Moment bounds for a dimer of corner-sharing t₂g ions with eight electrons

The cluster has six orbitals and eight electrons, with model parameters in eV:
- ion A: orbitals xz, yz and xy at ε = 0, with yz and xy raised by 0.5; U = 4, J = 0.8
- ion B: orbitals xz, yz and xy at ε = −0.5, with yz and xy raised by 0.5; U = 4, J = 0.8
Each atom has Σ εᵢnᵢ + U Σ nᵢ↑nᵢ↓, plus Kanamori's (U − 5J/2)nᵢnⱼ − 2J Sᵢ·Sⱼ + J(c†ᵢ↑c†ᵢ↓cⱼ↓cⱼ↑ + h.c.) for each pair of its orbitals. The hopping −t Σσ (c†ᵢσ cⱼσ + h.c.) has t = 0.7 for A(xz)–B(xz) and A(yz)–B(yz).

E(S) is this finite model's lowest energy with total spin S, measured from 27.2 eV, the rounded minimum without hopping. Do high-degree operators on single atoms or bilinears between atoms give the better lower bound?

Bounds are rounded outwards (lower ones down, upper ones up, after a tiny safety margin that can shift even round values). Gaps and percentages come from the printed numbers, and those marked ≤ are rounded up.

Writing n(s) for n electrons with spin s, the interacting atoms have these lowest energies at and near their fillings:
- A: 3(1/2) at 8.057; 3(3/2) at 5.8; 4(0) at 16.2; 4(1) at 14.6; 5(1/2) at 25.5
- B: 3(1/2) at 6.557; 3(3/2) at 4.3; 4(0) at 14.2; 4(1) at 12.6; 5(1/2) at 23

Without hopping, a lowest state has 4(1) on A and 4(1) on B, at 14.6 + 12.6. With it, numerical eigenvectors give E(0) ≤ −0.30733, E(1) ≤ −0.22758 and E(2) ≤ −0.33889. For certified lower bounds we minimize ⟨H⟩ over symmetric moments that make ⟨X†Y⟩ positive semidefinite for X and Y in one list for the whole cluster, in a state annihilated by Σnᵢ − 8, by the total Sᶻ − S and S⁺, and by operators that lead to an impossible sector. The list always has 1, c, c† and the bilinears within each atom.

One route adds the bilinears between atoms, which gives the D, Q and G conditions. The other makes each interacting atom's density matrix positive, and adds the spin-½ parts of its cubic operators c†cc and quintic ones c†c†ccc, with adjoints, in which just one orbital, a hopping one, appears an odd number of times. For example, with A's orbitals numbered in order, the commutator of c₁↑ with that atom's energy is 4n₁↓c₁↑ + 1.6n₂↑c₁↑ + 2.4n₂↓c₁↑ − 0.8S⁻₂c₁↓ + 0.8c†₁↓c₂↓c₂↑ + 1.6n₃↑c₁↑ + 2.4n₃↓c₁↑ − 0.8S⁻₃c₁↓ + 0.8c†₁↓c₃↓c₃↑. Spin dressing adds Sᶻc↑ + S⁻c↓, with an ion's spin and another atom's hopping electron.

constraints | moments for each S | seconds | E(0) ≥ | E(1) ≥ | E(2) ≥ | gap/|E(2)|
atomic density matrices | 123, 250, 250 | 0.7 | −1.801 | −1.389 | −0.901 | 166%
those + cubic | 249, 502, 502 | 2.1 | −0.573 | −0.574 | −0.3547 | 4.7%
those + cubic + quintic | 1579, 3162, 3162 | 204 | −0.498 | −0.507 | −0.3547 | 4.7%
DQG | 93, 202, 202 | 0.4 | −0.3461 | −0.2463 | −0.33890 | ≤0.01%
DQG + atomic density matrices | 151, 322, 322 | 1.4 | −0.3427 | −0.2365 | −0.33890 | ≤0.01%
both routes | 1579, 3178, 3178 | 167 | −0.30740 | −0.22779 | −0.33890 | ≤0.01%
both + spin dressing | 1703, 3480, 3480 | 262 | −0.30737 | −0.22774 | −0.33890 | ≤0.01%

For the quintet, which hopping takes down to −0.339 eV, DQG ends within 0.01 meV, while the atomic route leaves 15.81 meV. The trial states put the singlet 31.56 meV above the quintet, and the table proves at least 31.52 meV. These are some uncertified optimal moments for S = 2, each rounded on its own, where a hop is Σσ (c†c + h.c.).

mean of | first row | with cubic | DQG | last row | trial state, symmetrized
electrons in A(xz) | 1.500 | 1.497 | 1.446 | 1.446 | 1.446
electrons in A(yz) | 1.500 | 1.406 | 1.446 | 1.446 | 1.446
electrons in A(xy) | 1.000 | 1.000 | 1.000 | 1.000 | 1.000
electrons in B(xz) | 1.500 | 1.594 | 1.554 | 1.554 | 1.554
electrons in B(yz) | 1.500 | 1.503 | 1.554 | 1.554 | 1.554
electrons in B(xy) | 1.000 | 1.000 | 1.000 | 1.000 | 1.000
spin squared on A | 2.000 | 2.210 | 2.229 | 2.229 | 2.229
spin squared on B | 2.000 | 1.919 | 1.907 | 1.907 | 1.907
hop A(xz)–B(xz) | 1.000 | 0.838 | 0.872 | 0.872 | 0.872
hop A(yz)–B(yz) | 1.000 | 0.838 | 0.872 | 0.872 | 0.872
spin product of A and B | 1.000 | 0.936 | 0.932 | 0.932 | 0.932

Scaling every hopping changes the comparison as follows, leaving out rows with a trial energy above −0.005 eV.

S | factor | E(S) ≤ | with cubic | gap | DQG | gap
0 | 0.25 | −0.01979 | −0.02028 | 2.5% | −0.0229 | 16%
0 | 0.5 | −0.0786 | −0.0813 | 3.4% | −0.0902 | 15%
0 | 2 | −1.4843 | −2.183 | 47% | −1.610 | 8.5%
0 | 4 | −6.3870 | −6.517 | 2.0% | −6.4378 | 0.80%
1 | 0.25 | −0.01329 | −0.01424 | 7.1% | −0.01341 | 0.90%
1 | 0.5 | −0.05403 | −0.0649 | 20% | −0.05452 | 0.91%
1 | 2 | −1.4801 | −2.110 | 43% | −1.5259 | 3.1%
1 | 4 | −5.2289 | −5.778 | 11% | −5.2425 | 0.26%
2 | 2 | −1.63648 | −1.6388 | 0.14% | −1.63649 | ≤0.01%
2 | 4 | −4.37346 | −4.37381 | ≤0.01% | −4.37347 | ≤0.01%